A particle in a polyiamond of 24 triangles

·· ·· ▲A ▼B ▲C ▼D ··
▼E ▲F ▼G ▲H ▼I ▲J ▼K
▲L ▼M ▲N ▼O ▲P ▼Q ▲R
▼S ▲T ▼U ▲V ▼W ▲X ··

These equilateral triangles of side 1 are joined along their common edges. Bound the lowest eigenvalue λ₁ of the continuum −∇² with hard walls. How much must be known about the higher levels?

Bounds are rounded outwards (lower ones down, upper ones up), and the tabulated levels μ are rounded down and Ritz values up. Gaps come from the printed bounds.

The area is 6√3, so Faber–Krahn gives λ₁ ≥ 1.748. Along the three lattice directions, chord lengths ℓ are at most (4, 4, 4) in G, H and O; (4, 4, 3) in F, I, M, N and P; (4, 3, 3) in J, Q, U and W. Each chord costs at least π²/ℓ², |∇ψ|² is 2/3 of the three squared derivatives' sum, and no triangle, listed or not, has a smaller Σ1/ℓ² than the first, so λ₁ ≥ (2π²/3)(1/16 + 1/16 + 1/16) ≥ 1.233.

Crouzeix–Raviart functions are linear on each triangle and match only at edge midpoints. Their lowest level μ obeys μu = 16u − 4s, where s sums u over the other edges of an edge's two triangles. By Collatz–Wielandt, the largest s/u for any positive u on the 28 inner edges bounds μ from below:

edge | u | s | s/u ≤
AB | 22 | 47 + 30 = 77 | 3.500
AG | 47 | 22 + 63 + 82 = 167 | 3.554
BC | 30 | 22 + 25 + 58 = 105 | 3.500
CD | 25 | 30 + 58 = 88 | 3.520
CI | 58 | 30 + 25 + 85 + 66 = 206 | 3.552
EF | 35 | 63 + 60 = 123 | 3.515
FG | 63 | 47 + 35 + 60 + 82 = 224 | 3.556
FM | 60 | 35 + 63 + 42 + 73 = 213 | 3.550
GH | 82 | 47 + 63 + 85 + 98 = 293 | 3.574
HI | 85 | 58 + 82 + 98 + 66 = 304 | 3.577
HO | 98 | 82 + 85 + 92 + 91 = 350 | 3.572
IJ | 66 | 58 + 85 + 35 + 58 = 236 | 3.576
JK | 35 | 66 + 58 = 124 | 3.543
JQ | 58 | 66 + 35 + 70 + 36 = 207 | 3.569
LM | 42 | 60 + 16 + 73 = 149 | 3.548
LS | 16 | 42 + 14 = 56 | 3.500
MN | 73 | 60 + 42 + 92 + 67 = 261 | 3.576
NO | 92 | 98 + 73 + 67 + 91 = 329 | 3.577
NU | 67 | 73 + 92 + 34 + 39 = 238 | 3.553
OP | 91 | 98 + 92 + 70 + 64 = 324 | 3.561
PQ | 70 | 58 + 91 + 64 + 36 = 249 | 3.558
PW | 64 | 91 + 70 + 37 + 29 = 227 | 3.547
QR | 36 | 58 + 70 = 128 | 3.556
ST | 14 | 16 + 34 = 50 | 3.572
TU | 34 | 67 + 14 + 39 = 120 | 3.530
UV | 39 | 67 + 34 + 37 = 138 | 3.539
VW | 37 | 64 + 39 + 29 = 132 | 3.568
WX | 29 | 64 + 37 = 101 | 3.483

So μ ≥ 16 − 4×304/85 = 144/85, from HI. Liu's bound 1/λ₁ ≤ 1/μ + (0.1893h)² allows for what such functions miss on triangles of side h. With h = 1 it gives λ₁ ≥ 1.597. From above, take a continuous piecewise linear ψ with these values on the lattice with h = 1/2, where dots lie on the wall:

             ·   ·   ·   ·   ·
           ·   5   5   3   ·
 ·   ·   ·   8  11   8   ·   ·   ·
   ·   4  11  16  15  10   3   ·
     ·  11  17  19  15   8   ·
   ·   8  15  19  17  10   4   ·
 ·   4  10  14  14  10   ·   ·   ·
   ·   4   7   8   7   3   ·
     ·   ·   ·   ·   ·   ·   ·

With Σψ² = 3945 and Σψψ′ = 10239 over neighbouring pairs, λ₁ ≤ 32(11835 − 10239)/(11835 + 10239) ≤ 2.314. On finer meshes, the same two methods give:

h | edges | μ | lower | upper | gap/upper | time
1/2 | 128 | 1.979 | 1.944 | 2.303 | 16% | 8 ms
1/4 | 544 | 2.0619 | 2.052 | 2.178 | 5.8% | 20 ms
1/8 | 2240 | 2.093 | 2.090 | 2.137 | 2.2% | 40 ms
1/16 | 9088 | 2.105 | 2.104 | 2.123 | 0.89% | 0.4 s (also bounding λ₂ to λ₅)

The finest mesh also proves λ₂ ≥ ρ = 4.72. For a normalized trial state u of energy Λ < ρ and a field σ with div σ = −Λu, let η² = ∫|σ − ∇u|². Lehmann–Goerisch gives 1/λ₁ ≤ 1/Λ + ρη²/(Λ²(ρ − Λ)).

degree | triangles | η² | lower | upper Λ | gap/upper | time
2 | 96 | 0.032 | 2.079 | 2.136 | 2.7% | 20 ms
4 | 96 | 0.0078 | 2.104 | 2.119 | 0.71% | 20 ms
2 | 196, graded | 0.00461 | 2.1091 | 2.11752 | 0.40% | 20 ms
4 | 296, graded | 3.712×10⁻⁵ | 2.113379 | 2.11344721 | 0.0032% | 50 ms

Keep degree 4 without grading, whose lowest Ritz values are 2.119, 4.746, 5.795 and 8.466. With n states, ρ must bound level n + 1 and exceed the n-th of these.

n | source of ρ | ρ | λ₁ ≥ | gap/2.119
1 | two equal discs (Krahn–Szegő) | 3.49 | 2.098 | 0.99%
1 | h = 1/2 | 4.31 | 2.103 | 0.76%
1 | h = 1/4 | 4.60 | 2.103 | 0.76%
1 | h = 1/16 | 4.72 | 2.104 | 0.71%
2 | h = 1/16 | 5.75 | 2.105 | 0.66%
4 | h = 1/16 | 8.97 | 2.108 | 0.52%